A one-particle bond with moving nuclei: masses 150, 100 and 1 and charges 1/2, 1/2 and −1

In the 3D continuum (ħ = 1), three particles with masses 150, 100 and 1 and charges 1/2, 1/2 and −1 have
H = p₁²/300 + p₂²/200 + p₃²/2 + 1/(4r₁₂) − 1/(2r₁₃) − 1/(2r₂₃).
E is the bottom of the spectrum at zero total momentum.

Final and intermediate bounds are rounded outwards (lower ones down, upper ones up) unless uncertified, with their coefficients and those of P rounded in the safe direction. Gaps come from the printed bounds.

1. Trial states. Any state's mean energy bounds E from above. With R = r₁₂, take ψ² = Rⁿ exp(−r₁₃ − r₂₃ − (b − 1)R). Integrating out particle 3 leaves R the weight (3 + 3R + R²)Rⁿ⁺²e^(−bR), and a factor 1/r₁₃ replaces the bracket by 3 + 3R. Below, the integrals are in units of n!/bⁿ⁺¹. By parts, ψ = e^(−F) has ⟨pᵢ²⟩ = ⟨∇ᵢ²F⟩/2. With ⟨1/r₂₃⟩ = ⟨1/r₁₃⟩, that gives ⟨p₃²⟩ = ⟨1/r₁₃⟩ and ⟨p₁²⟩ = ⟨p₂²⟩ = ⟨2/r₁₃ + 2(b − 1)/R − n/R²⟩/4. The kinetic energy is T = (121/240)⟨1/r₁₃⟩ + (2(b − 1)⟨1/R⟩ − n⟨1/R²⟩)/480, and the net attraction is V = ⟨1/r₁₃⟩ − (1/4)⟨1/R⟩. The best dilation gives −V²/(4T). A scan up to n = 24 suggests the last of these:
n = 0, b = 1.7: the norm is 6/1.7² + 18/1.7³ + 24/1.7⁴ ≈ 8.61340, and ⟨1/r₁₃⟩ ≈ (6/1.7² + 18/1.7³)/8.61340 ≈ 0.66639 and ⟨1/R⟩ ≈ (3/1.7 + 6/1.7² + 6/1.7³)/8.61340 ≈ 0.58770.
So T ≤ 0.33769, V ≥ 0.51946 and E ≤ −0.51946²/(4·0.33769) ≤ −0.19976.
n = 4, b = 4.2: the norm is 90/4.2² + 630/4.2³ + 1680/4.2⁴ ≈ 19.0044, and ⟨1/r₁₃⟩ ≈ (90/4.2² + 630/4.2³)/19.0044 ≈ 0.71591, ⟨1/R⟩ ≈ (15/4.2 + 90/4.2² + 210/4.2³)/19.0044 ≈ 0.60554 and ⟨1/R²⟩ ≈ (3 + 15/4.2 + 30/4.2²)/19.0044 ≈ 0.43527.
So T ≤ 0.36539, V ≥ 0.56452 and E ≤ −0.56452²/(4·0.36539) ≤ −0.21804.
n = 12, b = 8.7: the norm is 546/8.7² + 8190/8.7³ + 43680/8.7⁴ ≈ 27.275335, and ⟨1/r₁₃⟩ ≈ (546/8.7² + 8190/8.7³)/27.275335 ≈ 0.720465, ⟨1/R⟩ ≈ (39/8.7 + 546/8.7² + 2730/8.7³)/27.275335 ≈ 0.580824 and ⟨1/R²⟩ ≈ (3 + 39/8.7 + 182/8.7²)/27.275335 ≈ 0.362500.
So T ≤ 0.37281, V ≥ 0.57525 and E ≤ −0.57525²/(4·0.37281) ≤ −0.22190.

2. Fixed nuclei, from below. Dropping p₁² and p₂² can only lower E (Brattsev and Epstein). With r₁ and r₂ for r₁₃ and r₂₃, in units of length 2, E is at least 1/4 times the least value of ε + 0.5/R, where ε is the lowest level of h = −∇²/2 − 1/r₁ − 1/r₂ with centres R apart. Put ξ = (r₁ + r₂)/R, η = (r₂ − r₁)/R, x = η² and ψ = (ξ + c)^σ·e^(−pξ)P(x), with σ = 2R/(2p) − 1. Then hψ/ψ + 2p²/R² = (GP/P − f)/(2r₁r₂), where y = 1/(ξ + c),
f = σ[2pc + σ + 1 − 2(p(c² − 1) + cσ)y + (σ − 1)(c² − 1)y²] and GP = (1 − x)(p²P − 2P′ − 4xP″) + 4xP′.
By Barta's inequality, P > 0 and GP ≥ P·max f prove that h is at least −2p²/R². P comes from the power series, and a polynomial is nonnegative on [0, 1] if its coefficients' running sums are.
R = 0.8, p = 0.708: σ = 1.6/1.416 − 1 ≈ 0.12994, and c = 0.93 gives f ≤ 0.3180 − 0.0065y + 0.0153y² ≤ 0.3188 for 0 < y ≤ 1/1.93. P = 1 + 0.09x has GP − 0.3188P = 0.002464 + 0.05515776x − 0.04511376x² ≥ 0. So R²ε ≥ −1.002528.
R = 1.3, p = 1.07: σ = 2.6/2.14 − 1 ≈ 0.21495, and c = 0.9 gives f ≤ 0.676 + 0.005y + 0.033y² ≤ 0.688 for 0 < y ≤ 1/1.9. P = 1 + 0.22x has GP − 0.688P = 0.0169 + 0.275618x − 0.251878x² ≥ 0. So R²ε ≥ −2.2898.
R = 2.8, p = 1.93: σ = 5.6/3.86 − 1 ≈ 0.45078, and c = 0.9 gives f ≤ 2.220 − 0.035y + 0.048y² ≤ 2.22 for 0 < y ≤ 1/1.9. P = 1 + 0.752x + 0.159x² has GP − 2.22P = 0.0009 + 0.0107848x + 0.6181543x² − 0.5922591x³ ≥ 0. So R²ε ≥ −7.4498.

3. Between those distances. R²ε is concave, since in units of R the operator R²h is linear in R. So it lies above its chords, and for U = ε + 0.5/R:
R ≤ 0.50: the united atom gives R²ε ≥ −2R², and U ≥ −1.
0.50 to 0.8: R²ε ≥ 0.338 − 1.676R, so U ≥ 0.338/R² − 1.176/R ≥ −1.023, with the minimum at R ≈ 0.575.
0.8 to 1.3: R²ε ≥ 1.057 − 2.575R, so U ≥ 1.057/R² − 2.075/R ≥ −1.019, with the minimum at R ≈ 1.02.
1.3 to 2.8: R²ε ≥ 2.182 − 3.44R, so U ≥ 2.182/R² − 2.94/R ≥ −0.991, with the minimum at R ≈ 1.48.
R ≥ 2.8: ε rises with R (Lieb and Simon), so U ≥ −7.4498/2.8² ≥ −0.951.
So E ≥ −(1/4)·1.023 = −0.25575.

Result: −0.25575 ≤ E ≤ −0.22190. The gap is 15.3% of the trial state's total binding, 0.22190. The continuum starts with the atom of particles 1 and 3, at −(150/151)·(1/2)²/2 = −75/604. So the system is bound by at least 0.09772, against 0.07558 from n = 0. The exact fixed-nucleus curve, which guided each R and p, would give −0.238 as the lower bound (uncertified).

Second case. Three particles with masses 150, 100 and 1 and charges 2/3, 2/3 and −1 have
H = p₁²/300 + p₂²/200 + p₃²/2 + 4/(9r₁₂) − 2/(3r₁₃) − 2/(3r₂₃).

1. Trial states. The kinetic energy is T = (121/240)⟨1/r₁₃⟩ + (2(b − 1)⟨1/R⟩ − n⟨1/R²⟩)/480, and the net attraction is V = (4/3)⟨1/r₁₃⟩ − (4/9)⟨1/R⟩. The best dilation gives −V²/(4T). A scan up to n = 24 suggests the last of these:
n = 0, b = 1.46: the norm is 6/1.46² + 18/1.46³ + 24/1.46⁴ ≈ 13.88061, and ⟨1/r₁₃⟩ ≈ (6/1.46² + 18/1.46³)/13.88061 ≈ 0.619468 and ⟨1/R⟩ ≈ (3/1.46 + 6/1.46² + 6/1.46³)/13.88061 ≈ 0.489713.
So T ≤ 0.31326, V ≥ 0.60830 and E ≤ −0.60830²/(4·0.31326) ≤ −0.2953.
n = 5, b = 4: the norm is 126/4² + 1008/4³ + 3024/4⁴ = 35.4375, and ⟨1/r₁₃⟩ ≈ (126/4² + 1008/4³)/35.4375 ≈ 0.66667, ⟨1/R⟩ ≈ (18/4 + 126/4² + 336/4³)/35.4375 ≈ 0.49735 and ⟨1/R²⟩ ≈ (3 + 18/4 + 42/4²)/35.4375 ≈ 0.28571.
So T ≤ 0.33936, V ≥ 0.66784 and E ≤ −0.66784²/(4·0.33936) ≤ −0.3285.
n = 15, b = 9: the norm is 816/9² + 14688/9³ + 93024/9⁴ ≈ 44.4005, and ⟨1/r₁₃⟩ ≈ (816/9² + 14688/9³)/44.4005 ≈ 0.68067, ⟨1/R⟩ ≈ (48/9 + 816/9² + 4896/9³)/44.4005 ≈ 0.49827 and ⟨1/R²⟩ ≈ (3 + 48/9 + 272/9²)/44.4005 ≈ 0.26332.
So T ≤ 0.35156, V ≥ 0.68610 and E ≤ −0.68610²/(4·0.35156) ≤ −0.3347.

2. Fixed nuclei, from below. With r₁ and r₂ for r₁₃ and r₂₃, in units of length 3/2, and since 2/3 > 0.666, E is at least 4/9 times the least value of ε + 0.666/R, where ε is the lowest level of h = −∇²/2 − 1/r₁ − 1/r₂ with centres R apart.
R = 0.94, p = 0.813: σ = 1.88/1.626 − 1 ≈ 0.15621, and c = 0.93 gives f ≤ 0.4169 − 0.0110y + 0.0179y² ≤ 0.4169 for 0 < y ≤ 1/1.93. P = 1 + 0.12x has GP − 0.4169P = 0.004069 + 0.08831928x − 0.07931628x² ≥ 0. So R²ε ≥ −1.321938.
R = 1.9, p = 1.43: σ = 3.8/2.86 − 1 ≈ 0.32867, and c = 0.9 gives f ≤ 1.283 − 0.015y + 0.042y² ≤ 1.287 for 0 < y ≤ 1/1.9. P = 1 + 0.378x + 0.042x² has GP − 1.287P = 0.0019 + 0.0055862x + 0.0988596x² − 0.0858858x³ ≥ 0. So R²ε ≥ −4.0898.
R = 3.3, p = 2.2: σ = 6.6/4.4 − 1 = 0.5, and c = 0.9 gives f ≤ 2.73 − 0.032y + 0.048y² ≤ 2.73 for 0 < y ≤ 1/1.9. P = 1 + 1.05x + 0.3x² has GP − 2.73P = 0.01 + 0.0755x + 1.551x² − 1.452x³ ≥ 0. So R²ε ≥ −9.68.

3. Between those distances. R²ε is concave, since in units of R the operator R²h is linear in R. So it lies above its chords, and for U = ε + 0.666/R:
R ≤ 0.58: the united atom gives R²ε ≥ −2R², and U ≥ −0.852.
0.58 to 0.94: R²ε ≥ 0.373 − 1.804R, so U ≥ 0.373/R² − 1.138/R ≥ −0.868, with the minimum at R ≈ 0.656.
0.94 to 1.9: R²ε ≥ 1.389 − 2.884R, so U ≥ 1.389/R² − 2.218/R ≥ −0.886, with the minimum at R ≈ 1.25.
1.9 to 3.3: R²ε ≥ 3.496 − 3.993R, so U ≥ 3.496/R² − 3.327/R ≥ −0.792, with the minimum at R ≈ 2.10.
R ≥ 3.3: ε rises with R (Lieb and Simon), so U ≥ −9.68/3.3² ≥ −0.889.
So E ≥ −(4/9)·0.889 = −889/2250 ≥ −0.3952.

Result: −0.3952 ≤ E ≤ −0.3347. The gap is 18.1% of the trial state's total binding, 0.3347. The continuum starts with the atom of particles 1 and 3, at −(150/151)·(2/3)²/2 = −100/453. So the system is bound by at least 0.1139, against 0.0745 from n = 0. The exact fixed-nucleus curve would give −0.360 as the lower bound (uncertified).